A four-state model of the dipole moment μ_y of NH₂CHCHCHCHBH₂, bounded by hand

C₄H₈BN is the planar all-trans zigzag NH₂–CH–CH–CH–CH–BH₂, numbered 1 to 6 in that order. Its chain bonds lie in the yz plane at ±30° to +y, with the even atoms towards +z, and all its angles are 120°. It has N1–C2 = 1.36, C2–C3 = 1.37, C3–C4 = 1.44, C4–C5 = 1.38, C5–B6 = 1.52, N–H = 1.01, C–H = 1.09 and B–H = 1.19 Å. Take the Coulomb Hamiltonian Ĥ of 6 π electrons (38 more are frozen) in 6 orbitals: π₁² π₂² π₃² of Hartree–Fock (RHF) in cc-pVDZ, and the 3 virtual π combinations closest to the STO-3G space. A is the dipole moment μ_y, Σqy over all charges q, about the centre of nuclear charge (in D).

Keep only the RHF determinant Φ and the normalized parts π₃² → π₄² of ĤΦ, π₃ → π₄ of AΦ and π₂² → π₄² of ĤΦ. In that order, rounding defines a finite model. With rows separated by semicolons, the energy above Φ's, in 0.01 Eh, is
H = [0, 5, 0, 5; 5, 55, −1, 9; 0, −1, 28, −1; 5, 9, −1, 78],
and A = −6.018 + 0.1B, with
B = [0, 0, 81, 0; 0, −83, 81, 0; 81, 81, −42, 0; 0, 0, 0, −78].
Enclose ⟨B⟩ in the lowest eigenvector ψ of H, whose eigenvalue is E₀. Bounds are rounded outwards.

The bounds on s² and 2sΔ, and the second proof's energy U, are rounded up before they are used. Widths and the percentage come from the printed numbers.

Without its first row and column, H has Gershgorin discs that start at 55 − 1 − 9 = 45, 28 − 1 − 1 = 26 and 78 − 9 − 1 = 68. By interlacing, its second eigenvalue is at least β = 26. The discs of B give −204 ≤ B ≤ 120. A trial vector with mean energy U and variance σ² is within an angle of ψ whose sine s obeys s² ≤ σ²/(σ² + (β − U)²). If B has mean b and variance Δ² in it, splitting ψ along and across it gives b − 2sΔ − s²(b + 204) ≤ ⟨B⟩ ≤ b + 2sΔ + s²(120 − b).

Φ itself has U = b = 0, σ² = 5² + 5² = 50 and Δ² = 81² = 6561. So s² ≤ 50/(50 + 26²) ≈ 0.0689, 2sΔ ≤ 42.6, and ⟨B⟩ lies in [−57, 51].

First-order perturbation theory gives (1, −5/55, 0/28, −5/78), and 20 times that rounds to v = (20, −2, 0, −1). Then v·v = 405, Hv = (−15, −19, 3, 4) and Bv = (0, 166, 1458, 78), so U = −266/405 ≈ −0.65679, σ² = 611/405 − U² ≈ 1.0773, b = −410/405 ≈ −1.012 and Δ² = 2159404/405 − b² ≈ 5331. So s² ≤ 1.0773/(1.0773 + 26.657²) ≈ 0.00152, 2sΔ ≤ 5.70, and ⟨B⟩ lies in [−8, 5].

Correcting each entry but the first by its residual over H_ii − U gives (20, −2 + 20.3/55.7, −3/28.7, −1 − 3.3/78.7), and 5 times that rounds to v = (100, −8, −1, −5). Then v·v = 10090, Hv = (−65, 16, −15, 39) and Bv = (−81, 583, 7494, 390), so U = −6808/10090 ≈ −0.674727, σ² = 6227/10090 − U² ≈ 0.16189, b = −22208/10090 ≈ −2.201 and Δ² = 56658586/10090 − b² ≈ 5610. So s² ≤ 0.16189/(0.16189 + 26.675²) ≈ 0.000228, 2sΔ ≤ 2.27, and ⟨B⟩ lies in [−4.6, 0.1].

A second proof needs no gap. If H + λB − L is positive, its mean in ψ gives λ⟨B⟩ ≥ L − E₀ ≥ L − U, with U = −0.6747 from the last v. Each L is just under the lowest eigenvalue of H + λB, found numerically, at the best of 12 round λ of each sign. For λ = 0.005 and L = −0.6895 that matrix is [0.6895, 5, 0.405, 5; 5, 55.2745, −0.595, 9; 0.405, −0.595, 28.4795, −1; 5, 9, −1, 78.2995]. Eliminating from the last row up, exactly but shown rounded, leaves [0.37021, 4.42528, 0.46886; 4.42528, 54.24001, −0.48006; 0.46886, −0.48006, 28.46673], then [0.36249, 4.43319; 4.43319, 54.23192], and finally 0.36249 − 4.43319²/54.23192 ≈ 0.0001. All pivots are positive, so ⟨B⟩ ≥ (−0.6895 + 0.6747)/0.005 = −2.96.

For λ = −0.005 and L = −0.6748 that matrix is [0.6748, 5, −0.405, 5; 5, 56.0898, −1.405, 9; −0.405, −1.405, 28.8848, −1; 5, 9, −1, 79.0648]. Eliminating from the last row up, exactly but shown rounded, leaves [0.3586, 4.43085, −0.34176; 4.43085, 55.06532, −1.29117; −0.34176, −1.29117, 28.87215], then [0.35456, 4.41556; 4.41556, 55.00758], and finally 0.35456 − 4.41556²/55.00758 ≈ 0.0001. All pivots are positive, so ⟨B⟩ ≤ (−0.6748 + 0.6747)/(−0.005) = 0.02.

The second proof's interval is 1.6 times narrower than the first proof's best. Together they put ⟨B⟩ in [−2.96, 0.02], and this model's ⟨A⟩ in [−6.314, −6.016] D. Diagonalization (uncertified) gives E₀ = −0.6772, a second eigenvalue of 28.0 against β = 26, and ⟨B⟩ = −1.466, of whose size the width is 203%. With all ¹A′ states of these orbitals, ⟨A⟩ would be −5.04; the bounds cover neither the truncation nor the rounding.